Is there a gap in a weighted Motzkin chain?

Each site of an infinite chain has the states |0⟩, |u⟩, |d⟩, and H = Σhᵢ, where hᵢ acts on 2 consecutive sites as P₁ + P₂ + P₃ + P₄, with orthogonal projectors on
P₁: |0u⟩ − 2|u0⟩
P₂: 2|d0⟩ − 3|0d⟩
P₃: |00⟩ − |ud⟩
P₄: |du⟩
Bound Δ, the infimum of the positive spectrum over all finite defects and domain walls between zero-energy states.

All bounds are rounded outwards (lower ones down, upper ones up). The percentage width comes from the printed bounds, as does the percentage after “at least”, which is rounded down.

The moves conserve the count N(u) − N(d). Up to period 3, the repeating patterns on which no term acts are u and d.

Upper bounds. H maps a finite defect in such patterns only to other shapes and positions of it, and any positive level among these is at least Δ (z is the Bloch phase per step, tried at ±1). A search of hundreds of defects for low levels gave these examples:
- …uuu 0 uuu… only hops, in steps of 1. On it 5H = 5 − 2z − 2z⁻¹. At z = 1 this is 1/5.
- …ddd 0 ddd… only hops, in steps of 1. On it 13H = 13 − 6z − 6z⁻¹. At z = 1 this is 1/13.

On 3 sites, h₁+h₂ splits the strings on which it acts into connected classes:
000 0ud u0d ud0: [[130,−65,0,−65], [−65,91,−52,0], [0,−52,194,−60], [−65,0,−60,105]]/130, characteristic polynomial 260x⁴ − 1040x³ + 1285x² − 490x + 1, eigenvalues 0.00205, 0.751, 1.25, 2.00
00u 0u0 u00 uud udu: [[7,−4,0,0,−5], [−4,10,−4,0,0], [0,−4,13,−5,0], [0,0,−5,5,0], [−5,0,0,0,15]]/10, characteristic polynomial (x − 1)(25x⁴ − 100x³ + 121x² − 42x + 4), eigenvalues 0.159, 0.328, 1, 1.67, …
00d 0d0 udd d00 dud: [[31,−12,−13,0,0], [−12,26,0,−12,0], [−13,0,13,0,0], [0,−12,0,21,−13], [0,0,0,−13,39]]/26, characteristic polynomial (x − 1)(26x² − 12x + 1)(26x² − 92x + 81), eigenvalues (6 − √10)/26, (6 + √10)/26, 1, (46 − √10)/26, …
0uu u0u uu0: [[1,−2,0], [−2,5,−2], [0,−2,4]]/5, eigenvalues 0, 3/5, 7/5
0du d0u du0: [[110,−30,0], [−30,33,−26], [0,−26,117]]/65, characteristic polynomial (x − 2)(65x² − 130x + 29), eigenvalues (65 − 6√65)/65, (65 + 6√65)/65, 2
0dd d0d dd0: [[9,−6,0], [−6,13,−6], [0,−6,4]]/13, eigenvalues 0, 7/13, 19/13
duu (and 1 more with this spectrum): 1

A short certificate, checked exactly, is M = 0.17{h₁,h₂} + 0.4{h₂,h₃} + 0.43{h₃,h₄} + 0.4{h₁,h₃} + 0.6{h₂,h₄} + {h₁,h₄} + ΣᵢΣ_P aᵢ(P) Pᵢ ≥ 0, where h = ΣP:
projector | a₁, a₂, a₃, a₄ | 1 − Σa
P₁ | 0.05, 0.3, 0.31, 0.29 | 0.05
P₂ | 0.08, 0.29, 0.43, 0.15 | 0.05
P₃ | 0.1, 0.19, 0.25, 0.41 | 0.05
P₄ | 0.08, 0.26, 0.45, 0.16 | 0.05
The anticommutators have total weight 1 at each distance up to 3, as in H², and farther terms commute and have products ≥ 0. So the translates of M add up to at most H² − 0.05H, and Δ ≥ 0.05.

Lower bounds. Let εₘ be the least nonzero level of m consecutive terms with open ends. Terms more than 1 apart commute, so their products are ≥ 0, and ‖h‖ ≤ 1. Squaring the block and adding its translates, as Knabe did, then gives Δ ≥ (mεₘ − 1)/(m − 1), which no length below makes positive. Gosset and Mozgunov's weights j(m + 1 − j) on the terms give (28/27)(ε₆ − 3/28) at m = 6. More flexibly, a semidefinite program makes Σᵢⱼhᵢhⱼ/(m − |i − j|) − γΣhᵢ/m + Y⊗1 − 1⊗Y ≥ 0 on the block, where Y acts on the excited states of m − 1 terms, within each class of strings that they connect. Over all translates Y cancels and only distant products are missing, so H² ≥ γH and Δ ≥ γ.
m | largest matrix | εₘ ≥ | in the class of | Gosset–Mozgunov | unknowns in Y | γ | seconds
2 | 5 | 0.00205 | 000 | none | 4 | fails (≈ −0.77) | 0.03
3 | 12 | 0.0878 | 0000 | none | 54 | 0.0769230 | 0.09
4 | 30 | 0.1288 | 000dd | none | – | not run | 0.03
5 | 76 | 0.1242 | 00dddd | none | – | not run | 0.04
6 | 196 | 0.1158 | 00ddddd | 0.00897 | – | not run | 0.2

What mattered at m = 3. Each version of that inequality is limited by a worst block state (uncertified), whose products at distance 0, 1, … add up to about the best γ, in units of its energy. With Y = 0 it has 25, 50, 25% of its energy on successive terms, whereas Y forces equal shares.
version | % of its energy in the leading parts of h | products by distance | γ
Y = 0 | P₃: 41, P₂: 34, P₄: 25 | 1.000, −1.302, 0.014 | none
no products beyond distance 1 | P₄: 45, P₃: 42, P₂: 8, P₁: 5 | 1.000, −1.397 | none
full | P₂: 100 | 1.0000, −0.9231, ≈0 | 0.0769230

So 0.0769230 ≤ Δ ≤ 1/13, a width of under 0.001% of the upper bound. The level ε₆ exceeds Δ by at least 50%.